Consistent marginals for a spin-½ chain of period two with XX, XZ and ZX terms

Each cell n ∈ ℤ has two spins ½, with Pauli matrices (Xₙ, Yₙ, Zₙ) and (X′ₙ, Y′ₙ, Z′ₙ), and

H = Σₙ [X′ₙXₙ₊₁ + X′ₙZₙ₊₁ − Z′ₙXₙ₊₁ + 0.25 ZₙX′ₙ].

Bound the ground-state energy per cell, e, by requiring a cluster's density matrix to look translation invariant.

Gaps and percentages come from the printed, rounded numbers, unless stated otherwise.

On the consecutive sites 1′, 2, 2′, 3, 3′ (written 1′…3′), sharing each term equally among its copies gives

K = (1/2) (X′₁X₂ + X′₂X₃ + X′₁Z₂ + X′₂Z₃) − (1/2) (Z′₁X₂ + Z′₂X₃) + (1/8) (Z₂X′₂ + Z₃X′₃),

whose translates add up to H. The lowest of the 32 levels of K is −2.25778. So e ≥ −2.25778 (bounds are verified and rounded outwards). Averaged over translations, the true state has the same reduced density matrix (marginal) on sites 1′, 2, 2′ and on 2′, 3, 3′, and minimizing ⟨K⟩ under that condition raises the bound to −2.25306. To see what matters, each row below requires one more operator to have the same mean on all its copies in the cluster. Each was picked for its gain and simplicity, from up to 13 tried at that step.

operator | copies' means in the previous optimal density matrix | e ≥ | part of the full gain so far | lost if only this row is dropped (from unrounded values)
Y′ₙYₙ₊₁ | −0.991, −0.961 | −2.25370 | 86% | 11%
ZₙX′ₙ | −0.135, −0.158 | −2.25355 | 90% | 0.1%
ZₙZ′ₙ | 0.022, 0.000 | −2.25343 | 92% | 6%
Z′ₙXₙ₊₁ | 0.879, 0.876 | −2.25341 | 93% | 7%
X′ₙZₙ₊₁ | −0.892, −0.896 | −2.25308 | 99.6% | 7%

The multipliers of these conditions add terms that cancel between translates. Rounded, they give the certificate

K′ = 0.5 X′₁X₂ + 0.5 X′₂X₃ + 0.66 X′₁Z₂ + 0.34 X′₂Z₃ − 0.34 Z′₁X₂ − 0.66 Z′₂X₃ + 0.12 Z₂X′₂ + 0.13 Z₃X′₃ − 0.18 Y′₁Y₂ + 0.18 Y′₂Y₃ + 0.02 Z₂Z′₂ − 0.02 Z₃Z′₃.

The lowest of the 32 levels of K′ is −2.25314. So e ≥ −2.25314. The last row's −2.25308 uses the multipliers before rounding, and the full −2.25306 uses all the conditions, in separate certificates.

Matrix-product states of bond dimension χ give e ≤ −2.25140 (χ = 2) and −2.25148 (χ = 4 to 32). The best product state found has −1.74650, so the correlation energy is about 0.50498. The table's three lower bounds impose no condition, equal means for the terms of H, and equal marginals. The gap from the third to −2.25148 is given relative to the correlation energy.

best cluster tried of each length | states | no condition | terms of H | marginals | gap | time
1′, 2, 2′ | 8 | −2.264 | −2.264 | −2.264 | 2.5% | 0.01 s
1…2′ | 16 | −2.269 | −2.264 | −2.264 | 2.5% | 0.02 s
1′…3′ | 32 | −2.25778 | −2.2541 | −2.25306 | 0.31% | 0.03 s
1…3′ | 64 | −2.2573 | −2.2538 | −2.2530 | 0.30% | 0.07 s
1…4 | 128 | −2.2603 | −2.25237 | −2.25172 | 0.048% | 0.4 s
1…4′ | 256 | −2.2554 | −2.25205 | −2.25172 | 0.048% | 4 s

Hence −2.25172 ≤ e ≤ −2.25148. The lower bound comes from the marginals on sites 1…4, by a separate certificate that is not printed. On sites 1…4′, operators outside H close 58% of the gap left at −2.25205.

uncertified mean | optimum on 5 spins | on 8 | trial state
X′ₙXₙ₊₁ | −0.446 | −0.446 | −0.446
X′ₙZₙ₊₁ | −0.895 | −0.894 | −0.894
Z′ₙXₙ₊₁ | 0.877 | 0.879 | 0.880
ZₙX′ₙ | −0.142 | −0.127 | −0.124
Y′ₙYₙ₊₁ | −0.979 | −0.982 | −0.983
ZₙZ′ₙ | 0.021 | 0.022 | 0.022

The optimum has entropy 1.00 bits on sites 1′…3′ but 1.04 on 1′, 2, 2′, a drop that no translation-invariant state can have. On 1…4′ the drop is 2.0 bits.

With coefficient g on O = ZₙX′ₙ, equal marginals within sites 1…4 and freshly optimized trial states with χ ≤ 16 give:

g | e ≥ | e ≤ | product state | gap | ⟨O⟩ at the optimum | in the trial state
0.125 | −2.239929 | −2.239914 | −1.678159 | 0.0027% | −0.062 | −0.062
0.25 | −2.25172 | −2.25148 | −1.74650 | 0.048% | −0.127 | −0.124
0.375 | −2.2720 | −2.2708 | −1.8225 | 0.27% | −0.198 | −0.187
0.5 | −2.3016 | −2.2983 | −1.9053 | 0.84% | −0.276 | −0.252
0.75 | −2.392 | −2.378 | −2.088 | 4.8% | −0.446 | −0.394